Free energy of a four-state model with exclusions on the square lattice

Each site of the infinite square lattice is in one of the states a, b, c, d. Nearest neighbours may not form the pairs ad, bd, cc or dd, in either order. The states have activities (1, 3, 1, 3). Bound κ = lim Z^(1/N), where Z sums these weights on a rectangle of N sites with free boundaries. The free energy per site is −kT ln κ.

Bounds are rounded outwards (lower ones down, upper ones up), and the gaps between them come from the printed numbers.

Let λₙ and μₙ be the growth factors of Z per row on an open strip and on a cylinder, with rows of n sites. Building Z column by column instead uses a matrix S that is symmetric, because the weights are mirror symmetric. Rayleigh's principle for S, with half of a strip as trial vector, gives κ^(n−m) ≥ λₙ/λₘ for odd m < n, and tr Sⁿ gives κⁿ ≤ μₙ for even n (Calkin–Wilf).

Each growth factor is the top eigenvalue of a transfer matrix T. Rows equivalent under spatial symmetry form one class, as do those joined by a slash, which continue alike. Entry (i, j) sums the weights of all rows of class j that can follow one of class i. Rows that are forbidden, or that nothing can follow, are left out.

Strip of 1, on a/b, c, d: T = [4 1 0; 4 0 3; 0 1 0] has the characteristic factor x³ − 4x² − 7x + 12, so λ₁ ≈ 4.9265.
Strip of 2, on aa/ab/bb, ac/bc, cd: T = [16 8 0; 16 4 3; 0 4 3] has the characteristic factor x³ − 23x² − 16x + 384, so λ₂ ≈ 22.969. Closing it changes nothing, so μ₂ = λ₂.
Strip of 3, on aaa/aab/aba/abb/bab/bbb, aac/abc/bac/bbc, aca/acb/bcb, acd/bcd, cac/cbc, cdc, dcd: T = [64 32 16 0 4 0 0; 64 16 16 12 0 0 0; 64 32 0 0 4 3 0; 0 16 0 0 4 3 0; 64 0 16 24 0 0 9; 0 0 16 24 0 0 9; 0 0 0 0 4 3 0] maps (276, 238, 242, 44, 209, 46, 9) to (29988, 25872, 26254, 4782, 22673, 5009, 974), so 974/9 ≤ λ₃ ≤ 5009/46. Numerically, λ₃ ≈ 108.64.
Cylinder of 3, on aaa/aab/abb/bbb, aac/abc/bbc: T = [64 48; 64 32], so μ₃ = 48 + 16√13 ≈ 105.69.
Strip of 4, on aaaa/aaab/aaba/aabb/abab/abba/abbb/baab/babb/bbbb, aaac/aabc/abac/abbc/baac/babc/bbac/bbbc, aaca/aacb/abca/abcb/acab/acbb/bacb/bbcb, aacd/abcd/bacd/bbcd, acac/acbc/bcac/bcbc, acdc/bcdc, caac/cabc/cbbc, cacd/cbcd, cdcd: T = [256 128 128 0 32 0 16 0 0; 256 64 128 48 16 0 0 12 0; 256 128 64 0 16 12 16 0 0; 0 64 0 0 16 12 16 0 0; 256 64 64 48 16 12 0 12 9; 0 0 64 48 16 12 0 12 9; 256 0 128 96 0 0 0 0 0; 0 64 0 0 16 12 0 12 9; 0 0 0 0 16 12 0 12 9] maps (260, 225, 227, 41, 197, 40, 193, 36, 8) to (133808, 115568, 116608, 21120, 101592, 20632, 99552, 18536, 4136), so 115568/225 ≤ λ₄ ≤ 4136/8. Numerically, λ₄ ≈ 514.32.
Cylinder of 4, on aaaa/aaab/aabb/abab/abbb/bbbb, aaac/aabc/abac/abbc/abcb/bbbc, acac/acbc/bcbc, acdc/bcdc, cdcd: T = [256 256 32 0 0; 256 192 16 12 0; 256 128 16 24 9; 0 64 16 24 9; 0 0 16 24 9] maps (253, 220, 193, 36, 8) to (127264, 110528, 96952, 18104, 4024), so 96952/193 ≤ μ₄ ≤ 127264/253. Numerically, μ₄ ≈ 502.74.

Each eigenvalue lies between a Rayleigh quotient and the largest ratio (Tv)ᵢ/vᵢ of a positive vector (Collatz–Wielandt), and what follows uses those enclosures unrounded, or the exact values. The table takes the best m, and gives the least gap so far in ln κ over the estimated entropy, Δ ≈ 0.832 per site. The time at n = 5 includes finding μ₅.
n | m | κ ≥ | κ ≤ | gap/Δ | time
2 | 1 | 4.6623 | 4.7926 | 3.3% | <0.01 s
3 | 1 | 4.6960 | – | 2.4% | <0.01 s
4 | 3 | 4.7340 | 4.7352 | 0.030% | <0.01 s
5 | 3 | 4.73419 | – | 0.026% | 0.02 s
6 | 5 | 4.734331 | 4.734351 | 0.00051% | 0.06 s
7 | 5 | 4.734332 | – | 0.00048% | 0.06 s
8 | 7 | 4.73433273 | 4.73433323 | 1.3×10⁻⁵% | 2 s
9 | 7 | 4.73433273 | – | 1.3×10⁻⁵% | 1 s

Parity matters here: μ₃^(1/3) = 4.7280 is below κ. The trial vector may also weight the states a, b, c, d along each side of the strip: (6, 6, 5, 1) lifts √(λ₃/λ₁) from 4.69602 to 4.73396, and (11, 9, 8, 2) lifts √(λ₅/λ₃) from 4.7341934 to 4.7343302.

Altogether 4.73433273 ≤ κ ≤ 4.73433323, so 1.55484079 ≤ ln κ ≤ 1.55484090. With all weights raised to the powers 1 ∓ 0.001, μ₈ gives κ ≤ 4.73091477 and κ ≤ 4.73775533. As ln κ is convex in that power, chords to κ ≥ 4.73433273 bound its slope, the mean log weight per site: 0.72221 ≤ ⟨ln w⟩ ≤ 0.72268. So the entropy has 0.83216 ≤ ln κ − ⟨ln w⟩ ≤ 0.83264.